A trapped electron with 24 nuclei, in a field

An electron spin 1/2 has H = 3000 Sᶻ + Σ A S·I (model values, MHz) with 6 × ³⁹K (I = 3/2, A = 50), 6 × ³⁵Cl (I = 3/2, A = 40) and 12 × ²³Na (I = 3/2, A = 3). Bound the lowest energy E at M = Sᶻ + Σ Iᶻ = −29/2, −1/2 and 21/2.

Bounds are rounded outwards (lower ones down, upper ones up), and the pieces' minima and the coefficients in Hψ/ψ are rounded down. Gains and percentages come from the printed bounds.

A star of bonds has no sign problem, so by Perron–Frobenius each group's total spin K is maximal in the lowest state, K = (9, 9, 18). Give each a piece A S·K + βSᶻ − μm, with m = Sᶻ + Kᶻ. These sum to H − μM if Σβ = 3000 + 2μ, and then E ≥ μM + the sum of their minima. Their lower Breit–Rabi levels are −A/4 − μm − ½√(A²(K+½)² + 2Aβm + β²), or AK/2 ± β/2 − μm in the stretched states m = ±(K+½). With μ = 0, β = (1603, 1283, 114) gives E ≥ −1032.033 − 825.925 − 84.486 = −1942.444 at every M.

Barta's bound is E ≥ min Hψ/ψ for any ψ > 0, with the off-diagonal elements made negative. View a group as 2K qubits with n up, and take ψ = Π zⁿ. To the diagonal energy, flip-flops add −Σ|A|z(2K − n)/2 with the electron up, and −Σ|A|n/(2z) with it down.

M = −29/2. The basis state Sᶻ = −1/2, Kᶻ = (9, −5, −18) gives E ≤ −(3000 + 50×9 − 40×5 − 3×18)/2 = −1598. With μ = −20.4 the minima are:
  A = 50, β = 1333, at m = 9/2: −12.5 + 91.8 − ½√(475² + 599850 + 1333²) ≥ −727.293
  A = 40, β = 1588.2, at m = −3/2: −10 − 30.6 − ½√(380² − 190584 + 1588.2²) ≥ −827.397
  A = 3, β = 38, at m = −37/2 (stretched): 27 − 19 − 377.4 ≥ −369.400
So E ≥ −727.293 − 827.397 − 369.400 + 295.8 = −1628.29. With z = (4.57, 2.15, 0.054), Hψ/ψ is at least:
  electron up, Σn = 21: −1765.416 + 139.25n₁ + 63n₂ + 1.581n₃, least at (0, 0, 21): −1732.215
  electron down, Σn = 22: −1068 − 30.471n₁ − 29.303n₂ − 29.278n₃, least at (18, 4, 0): −1733.69
So E ≥ −1733.69 by Barta. Diagonalizing 497 states certifies [−1624.314, −1624.313], with ⟨Kᶻ⟩ ≈ (5.53, −1.55, −18.00).

M = −1/2. The basis state Sᶻ = −1/2, Kᶻ = (9, 9, −18) gives E ≤ −(3000 + 50×9 + 40×9 − 3×18)/2 = −1878. With μ = −10 the minima are:
  A = 50, β = 1631, at m = 17/2: −12.5 + 85 − ½√(475² + 1386350 + 1631²) ≥ −960.958
  A = 40, β = 1295, at m = 17/2: −10 + 85 − ½√(380² + 880600 + 1295²) ≥ −746.892
  A = 3, β = 54, at m = −37/2 (stretched): 27 − 27 − 185 ≥ −185.000
So E ≥ −960.958 − 746.892 − 185.000 + 5 = −1887.85. With z = (3.95, 3.95, 0.0637), Hψ/ψ is at least:
  electron up, Σn = 35: −2134.94 + 123.75n₁ + 99n₂ + 1.595n₃, least at (0, 0, 35): −2079.115
  electron down, Σn = 36: −1068 − 31.33n₁ − 25.064n₂ − 25.048n₃, least at (18, 18, 0): −2083.092
So E ≥ −2083.092 by Barta. Diagonalizing 721 states certifies [−1882.9425, −1882.9424], with ⟨Kᶻ⟩ ≈ (9.00, 9.00, −18.00).

M = 21/2. The basis state Sᶻ = −1/2, Kᶻ = (9, 9, −7) gives E ≤ −(3000 + 50×9 + 40×9 − 3×7)/2 = −1894.5. With μ = −1.56 the minima are:
  A = 50, β = 1410, at m = 17/2: −12.5 + 13.26 − ½√(475² + 1198500 + 1410²) ≥ −922.851
  A = 40, β = 1118.88, at m = 17/2: −10 + 13.26 − ½√(380² + 760838.4 + 1118.88²) ≥ −731.099
  A = 3, β = 468, at m = −13/2: −0.75 − 10.14 − ½√(55.5² − 18252 + 468²) ≥ −236.640
So E ≥ −922.851 − 731.099 − 236.640 − 16.38 = −1906.97. With z = (5.1, 6.6, 100), Hψ/ψ is at least:
  electron up, Σn = 46: −9003 + 152.5n₁ + 152n₂ + 151.5n₃, least at (0, 10, 36): −2029
  electron down, Σn = 47: −1068 − 29.902n₁ − 23.031n₂ − 1.515n₃, least at (18, 18, 11): −2037.459
So E ≥ −2037.459 by Barta. Diagonalizing 601 states certifies [−1899.6151, −1899.6150], with ⟨Kᶻ⟩ ≈ (9.00, 9.00, −7.00).

Each bound's distance from the upper end of E's enclosure, relative to that end's gain below the basis state. The last two bounds optimize a log ψ that is quadratic in the n's:
M | gain | pieces | Barta | quadratic, lower | quadratic, upper
−29/2 | 26.313 | 15% | 416% | −1626.29 (7.5%) | −1624.304 (0.034%)
−1/2 | 4.9424 | 99.3% | 4050% | −1889.55 (134%) | −1882.9414 (0.020%)
21/2 | 5.115 | 144% | 2695% | −1907.86 (161%) | −1899.6148 (<0.01%)